Where Temple's bound loses for ¹Σ⁺, ³Σ⁺ and ³Π in HeH₄⁴⁺ (line, R = 2 bohr)

Two electrons move in the continuum around fixed nuclei: H(1), He, H(2), H(3) and H(4) lie on a line in that order, with spacing R, where R = 2. In atomic units Ĥ = h₁ + h₂ + 1/r₁₂, with h = −∇²/2 − 1/r_H(1) − 2/r_He − 1/r_H(2) − 1/r_H(3) − 1/r_H(4). Energies omit the nuclear repulsion, 2·1/2 + 2·2/2 + 2·1/4 + 2/4 + 1/6 + 2/6 + 1/8 = 4.625. The point group is C∞v, of whose rotations about the z axis only multiples of 45° are used to sort the states. In each of the sectors ¹Σ⁺ (totally symmetric), ³Σ⁺ and ³Π (transforming like x), the levels are E₀ ≤ E₁ ≤ …, with each multiplet counted once. How is a trial function's residual spread over kinetic energy, and what does weighting it gain?

Bounds are rounded outwards (lower ones and ρ down, upper ones up), and gaps and percentages come from the printed numbers. Gaps, w and w·m are rounded up, and shares of ‖r‖² down.

Certified lower bounds on the levels of h include −3.428 (1σ), −2.384 (2σ), −2.019 (3σ), −1.872 (4σ), −1.705 (1π), −1.382 (2π) and −1.129 (3π). Their sums bound the levels of Ĥ, as the repulsion is positive. Bazley's projection, 1/r₁₂ ≥ (Q r₁₂ Q)⁻¹ with Q spanned by the pairs of 32 orbitals, restores part of it:

sector | some low configurations without repulsion | Bazley's E₀ ≥ | Bazley's E₁ ≥
¹Σ⁺ | (1σ)² −6.856, 1σ 2σ −5.812, 1σ 3σ −5.447 | −5.859 | −5.392
³Σ⁺ | 1σ 2σ −5.812, 1σ 3σ −5.447, 1σ 4σ −5.300 | −5.432 | −5.107
³Π | 1σ 1π −5.133, 1σ 2π −4.810, 1σ 3π −4.557 | −4.676 | −4.485

For a normalized ψ of K symmetrized correlated Gaussians, λ = ⟨Ĥ⟩ is an upper bound and r = (Ĥ − λ)ψ is the residual. If λ < ρ ≤ E₁, then (Ĥ − E₀)(Ĥ − ρ) ≥ 0, which gives Temple's E₀ ≥ λ − ‖r‖²/(ρ − λ). Even with half its kinetic energy, h is certified to stay above −6.8. So with T the electrons' kinetic energy and any s > 0, Ĥ + c ≥ (T + s)/2 for c = 13.6 + s/2. Dividing the product by Ĥ + c discounts the residual's short wavelengths, and gives the weighted bound E₀ ≥ λ − μ(ρ + c)/(ρ − λ) for a certified μ ≥ 2⟨r|(T + s)⁻¹|r⟩. Both norms are rounded up far enough to cover the rounding of λ.

Both norms come from m(t) = ⟨r|exp(−tT)|r⟩, in which kinetic energies above about 1/t are damped: ‖r‖² = m(0), and μ must be at least 2∫exp(−st)m(t)dt over t > 0. That integrand is convex, so trapezoids overestimate it, and any μ ≥ Σ w·m will do. The weight w is exp(−st) times the lengths of the intervals beside t, with 2/s for the unbounded one. Each sector's first table has m for several bases, and that sum for the largest, all rounded up. Its second compares some smaller bases' gaps with their error, estimated by the height δ of their λ above the best one.

¹Σ⁺ has ρ = −5.392, s = 5 and c = 16.1:

t | m, K = 16 | m, K = 64 | m, K = 256 | w | w·m
0 | 2.10 | 0.522 | 0.0888 | 5.00×10⁻⁶ | 4.44×10⁻⁷
5×10⁻⁶ | not computed | not computed | 0.00682 | 2.00×10⁻⁵ | 1.37×10⁻⁷
2×10⁻⁵ | not computed | not computed | 0.00283 | 9.50×10⁻⁵ | 2.69×10⁻⁷
0.0001 | not computed | 0.0657 | 0.000910 | 0.000480 | 4.37×10⁻⁷
0.0005 | 0.515 | 0.0253 | 0.000271 | 0.00190 | 5.15×10⁻⁷
0.002 | 0.220 | 0.00931 | 9.84×10⁻⁵ | 0.00941 | 9.26×10⁻⁷
0.01 | 0.0836 | 0.00264 | 2.88×10⁻⁵ | 0.0457 | 1.32×10⁻⁶
0.05 | 0.0221 | 0.000641 | 6.93×10⁻⁶ | 0.148 | 1.03×10⁻⁶
0.2 | 0.00440 | 0.000115 | 1.08×10⁻⁶ | 0.203 | 2.20×10⁻⁷

The sum is at most 5.30×10⁻⁶. With μ = 5.30×10⁻⁶ and λ = −5.789016 the gap is 5.30×10⁻⁶·10.708/0.397016 ≤ 0.000143, against Temple's 0.0888/0.397016 ≤ 0.224. So E₀ ∈ [−5.789159, −5.789016].

K | λ | δ | ‖r‖² | μ | Temple gap/δ | weighted gap/δ
1 | −5.401 | 0.388 | 7.36 | 0.478 | 2108 | 1466
2 | −5.647 | 0.142 | 6.57 | 0.169 | 181 | 50
4 | −5.722 | 0.0670 | 4.73 | 0.0854 | 214 | 41
8 | −5.759 | 0.0300 | 3.48 | 0.0379 | 316 | 37
32 | −5.7875 | 0.00152 | 0.979 | 0.00267 | 1629 | 48

³Σ⁺ has ρ = −5.107, s = 5 and c = 16.1:

t | m, K = 16 | m, K = 64 | m, K = 256 | w | w·m
0 | 2.00 | 0.605 | 0.105 | 2.00×10⁻⁵ | 2.10×10⁻⁶
2×10⁻⁵ | not computed | not computed | 0.00815 | 0.000100 | 8.15×10⁻⁷
0.0001 | not computed | 0.132 | 0.00254 | 0.000480 | 1.22×10⁻⁶
0.0005 | 0.695 | 0.0536 | 0.000782 | 0.00190 | 1.49×10⁻⁶
0.002 | 0.337 | 0.0206 | 0.000266 | 0.00941 | 2.51×10⁻⁶
0.01 | 0.134 | 0.00637 | 7.18×10⁻⁵ | 0.0457 | 3.29×10⁻⁶
0.05 | 0.0389 | 0.00157 | 1.59×10⁻⁵ | 0.148 | 2.36×10⁻⁶
0.2 | 0.00833 | 0.000282 | 2.25×10⁻⁶ | 0.203 | 4.57×10⁻⁷

The sum is at most 1.43×10⁻⁵. With μ = 1.43×10⁻⁵ and λ = −5.423616 the gap is 1.43×10⁻⁵·10.993/0.316616 ≤ 0.000497, against Temple's 0.105/0.316616 ≤ 0.332. So E₀ ∈ [−5.424113, −5.423616].

K | λ | δ | ‖r‖² | μ | Temple gap/δ | weighted gap/δ
2 | −5.214 | 0.210 | 5.07 | 0.179 | 226 | 88
4 | −5.314 | 0.110 | 3.67 | 0.103 | 161 | 50
8 | −5.385 | 0.0386 | 3.22 | 0.0485 | 300 | 50
16 | −5.410 | 0.0136 | 2.00 | 0.0191 | 485 | 51

³Π has ρ = −4.485, s = 5 and c = 16.1 (its Gaussians also reach ³Φ, which Bazley's bound puts above −4.268):

t | m, K = 16 | m, K = 64 | m, K = 256 | w | w·m
0 | 1.42 | 0.495 | 0.104 | 2.00×10⁻⁵ | 2.08×10⁻⁶
2×10⁻⁵ | not computed | not computed | 0.00502 | 0.000100 | 5.02×10⁻⁷
0.0001 | not computed | 0.0689 | 0.00179 | 0.000480 | 8.60×10⁻⁷
0.0005 | 0.331 | 0.0212 | 0.000647 | 0.00190 | 1.23×10⁻⁶
0.002 | 0.134 | 0.00867 | 0.000319 | 0.00941 | 3.01×10⁻⁶
0.01 | 0.0564 | 0.00309 | 0.000133 | 0.0457 | 6.08×10⁻⁶
0.05 | 0.0202 | 0.000875 | 4.06×10⁻⁵ | 0.148 | 6.01×10⁻⁶
0.2 | 0.00482 | 0.000188 | 9.07×10⁻⁶ | 0.203 | 1.85×10⁻⁶

The sum is at most 2.17×10⁻⁵. With μ = 2.17×10⁻⁵ and λ = −4.66643 the gap is 2.17×10⁻⁵·11.615/0.18143 ≤ 0.00139, against Temple's 0.104/0.18143 ≤ 0.574. So E₀ ∈ [−4.66782, −4.66643].

K | λ | δ | ‖r‖² | μ | Temple gap/δ | weighted gap/δ
2 | −4.544 | 0.122 | 4.49 | 0.126 | 624 | 203
4 | −4.606 | 0.0604 | 3.18 | 0.0504 | 435 | 80
8 | −4.642 | 0.0244 | 2.49 | 0.0254 | 650 | 77

At most 2.72 m(t) of ‖r‖² can lie at kinetic energies T < 1/t, so the rest lies higher. That share is shown for the largest basis, using a lower bound on its ‖r‖². The table also gives the factors by which the error and the two norms fall as K grows, and the enclosure's width relative to the ionization energy (the ion's ground energy, from a separate trial function, less this level's upper bound: −3.426 + 5.789 = 2.363 for ¹Σ⁺, −3.426 + 5.423 = 1.997 for ³Σ⁺, −3.426 + 4.666 = 1.240 for ³Π).

sector | share of ‖r‖² | K | δ falls by | μ by | ‖r‖² by | width | seconds for the largest basis
¹Σ⁺ | 1 − 2.72·0.00682/0.0887 ≥ 79% at T > 200000 | 4 → 32 | 44 | 32 | 4.8 | 0.0061% | 28
³Σ⁺ | 1 − 2.72·0.00815/0.104 ≥ 78% at T > 50000 | 4 → 16 | 8.1 | 5.4 | 1.8 | 0.025% | 29
³Π | 1 − 2.72·0.00502/0.103 ≥ 86% at T > 50000 | 2 → 8 | 5.0 | 5.0 | 1.8 | 0.11% | 59